Bound states of a tree with nine attractive vertices and two leads

The wires are EF, EG, FI, KL of length 1; AB, AC, AD, BE, EH, GJ, JK of length 2. Half-infinite leads start at C and K. A continuous ψ has the energy ∫ψ′² + Σαψ(vertex)², with α = −2 at A, B, C, D, F, G, H, J and L; α = 0 at E, I and K. Count the levels λ = −κ² below the continuum, and bound them.

Bounds on λ and κ are rounded outwards (lower ones down, upper ones up), and for the supersolution κ coth κℓ is rounded down and κ/sinh κℓ up. Percentages and factors come from the printed bounds, and are rounded up.

For given vertex values, named after the vertices, the least energy is approached with ψ linear on the wires and nearly constant on the leads:

−A²/2 − B² − 3C²/2 − 3D²/2 + 3E² − G²/2 − 3H²/2 + I² − J² + 3K²/2 − L² − AB − AC − AD − BE − 2EF − 2EG − EH − 2FI − GJ − JK − 2KL
= −(3/2)(C + A/3)² − (3/2)(D + A/3)² − (1/6)(A + 3B)² + (1/2)(B − E)² − (3/2)(H + E/3)² + (I − F)² − (F + E)² + (11/3)(E − 3G/11)² − (17/22)(G + 11J/17)² − (23/34)(J + 17K/23)² + (43/23)(K − 23L/43)² − (66/43)L².

With eight negative squares, there are exactly eight negative levels.

Cutting every wire at its midpoint lowers all levels, and forcing ψ = 0 at a vertex's neighbours raises the lowest. Either way, each attractive vertex is left at the centre of a star, whose κ solves one equation.

vertex | cut star | pinned star
A | κ[3 tanh(κ)] = 2, κ ≤ 0.92 | κ[3 coth(2κ)] = 2, κ ≥ 0.517
B, J | κ[2 tanh(κ)] = 2, κ ≤ 1.2 | κ[2 coth(2κ)] = 2, κ ≥ 0.957
C | κ[1 + tanh(κ)] = 2, κ ≤ 1.109 | κ[1 + coth(2κ)] = 2, κ ≥ 0.98
D, H | κ[tanh(κ)] = 2, κ ≤ 2.066 | κ[coth(2κ)] = 2, κ ≥ 1.99
F | κ[2 tanh(κ/2)] = 2, κ ≤ 1.544 | unbound: Σ1/ℓ = 2 ≥ 2
G | κ[tanh(κ/2) + tanh(κ)] = 2, κ ≤ 1.362 | κ[coth(κ) + coth(2κ)] = 2, κ ≥ 0.742
L | κ[tanh(κ/2)] = 2, κ ≤ 2.4 | κ[coth(κ)] = 2, κ ≥ 1.91

So −5.76 ≤ λ₁ ≤ −3.96.

For given vertex values, the least energy plus κ²∫ψ² is a quadratic form. Its matrix Q has the diagonal α + κ×(leads) + Σκ coth κℓ and the off-diagonals −κ/sinh κℓ. At κ = 2.01, (κ coth κℓ, κ/sinh κℓ) is (2.083, 0.549) for ℓ = 1; (2.011, 0.073) for ℓ = 2. Rounded down and applied to (1, 1, 1, 20, 1, 1, 1, 7, 1, 1, 1, 7), Q gives

A: 4.033×1 − 0.073×(1 + 1 + 20) = 2.427
B: 2.022×1 − 0.073×(1 + 1) = 1.876
C: 2.021×1 − 0.073×1 = 1.948
D: 0.011×20 − 0.073×1 = 0.147
E: 8.188×1 − 0.073×(1 + 7) − 0.549×(1 + 1) = 6.506
F: 2.166×1 − 0.549×(1 + 1) = 1.068
G: 2.094×1 − 0.549×1 − 0.073×1 = 1.472
H: 0.011×7 − 0.073×1 = 0.004
I: 2.083×1 − 0.549×1 = 1.534
J: 2.022×1 − 0.073×(1 + 1) = 1.876
K: 6.104×1 − 0.073×1 − 0.549×7 = 2.188
L: 0.083×7 − 0.549×1 = 0.032

Such a positive vector with no negative row (a supersolution) makes Q positive semidefinite, so λ₁ ≥ −4.0401. In general Q has one negative pivot for each level below −κ². Take the pivots from A to L.

At κ = 2.001 they are 4.01, 2.00, 2.00, 0.0010, 8.15, 2.11, 2.04, 0.0017, 1.93, 2.00, 6.08, 0.026, and at 2 the negative one is D's −9.0×10⁻⁷, so −4.0041 ≤ λ₁ ≤ −4.0000.
At κ = 2 they are 4.00, 2.00, 2.00, −9.0×10⁻⁷, 8.15, 2.11, 2.04, 0.00066, 1.93, 2.00, 6.07, 0.025, and at 1.999 the negative ones are D's −0.0010 and H's −0.00034, so −4.0000 ≤ λ₂ ≤ −3.9960.
At κ = 1.975 they are 3.93, 1.95, 1.95, −0.025, 8.06, 2.07, 1.99, −0.024, 1.90, 1.95, 6.00, 0.00050, and at 1.974 the negative ones are D's −0.026, H's −0.025 and L's −0.00046, so −3.9007 ≤ λ₃ ≤ −3.8966.
At κ = 1.11 they are 1.41, 0.231, 0.197, −0.926, 4.77, 0.620, 0.344, −0.887, 0.200, 0.017, 0.186, −4.24, and at 1.109 the negative ones are D's −0.93, H's −0.89, K's −2.6 and L's −0.36, so −1.2321 ≤ λ₄ ≤ −1.2298.
At κ = 1.035 they are 1.21, 0.079, 0.0016, −7.69, 1.22, 0.086, −4.12, −0.888, 1.01, 0.017, −0.815, 0.203, and at 1.034 the negative ones are C's −0.0022, E's −0.17, H's −0.91, K's −21 and L's −0.63, so −1.0713 ≤ λ₅ ≤ −1.0691.
At κ = 1.018 they are 1.16, 0.044, −0.083, −0.814, 5.06, 0.506, 0.196, −0.982, −0.355, 0.019, −0.541, 0.647, and at 1.017 the negative ones are C's −0.091, D's −0.82, H's −0.98, I's −0.38, K's −3.2 and L's −0.46, so −1.0364 ≤ λ₆ ≤ −1.0342.
At κ = 0.967 they are 1.02, −0.063, −0.0038, −0.855, 46.7, 0.572, 0.286, −0.994, −0.00026, 1.88, 3.23, −0.935, and at 0.966 the negative ones are B's −0.065, C's −0.0084, D's −0.93, H's −1.0, I's −0.055, J's −0.23 and L's −0.91, so −0.9351 ≤ λ₇ ≤ −0.9331.
At κ = 0.64 they are 0.242, −1.12, −0.890, −1.44, 3.96, 0.045, −1.42, −1.27, −3.49, 0.045, −0.803, 0.221, and at 0.639 the negative ones are B's −1.1, C's −0.89, D's −1.4, G's −1.5, H's −1.3, I's −3.5, K's −1.1 and L's −0.053, so −0.4096 ≤ λ₈ ≤ −0.4083.

Against those upper bounds, κ² of the deepest cut stars overstates the binding energies by at most 44%, 6.9%, 9.6%, 94%, 74%, 40%, 55% and a factor of 3.1, and the supersolution, with κ set just above the numerical ground state's, overstates the first by at most 1.1%.

With R the inverse of the zero-energy form's matrix, changing one α by −1/Rᵥᵥ makes that form singular, and a level passes through zero.

vertex | α | Rᵥᵥ | the count becomes
A | −2 | 291/22 | 9 for α < −604/291 ≈ −2.08
B | −2 | 47/22 | 9 for α < −116/47 ≈ −2.47
C | −2 | 53/66 | 9 for α < −172/53 ≈ −3.25
D | −2 | 53/66 | 9 for α < −172/53 ≈ −3.25
E | 0 | 3/22 | 9 for α < −22/3
F | −2 | −19/22 | 7 for α ≥ −16/19 ≈ −0.842
G | −2 | −11/6 | 7 for α ≥ −16/11 ≈ −1.45
H | −2 | −43/66 | 7 for α ≥ −20/43 ≈ −0.465
I | 0 | 3/22 | 9 for α < −22/3
J | −2 | −85/66 | 7 for α ≥ −104/85 ≈ −1.22
K | 0 | 23/66 | 9 for α < −66/23 ≈ −2.87
L | −2 | −43/66 | 7 for α ≥ −20/43 ≈ −0.465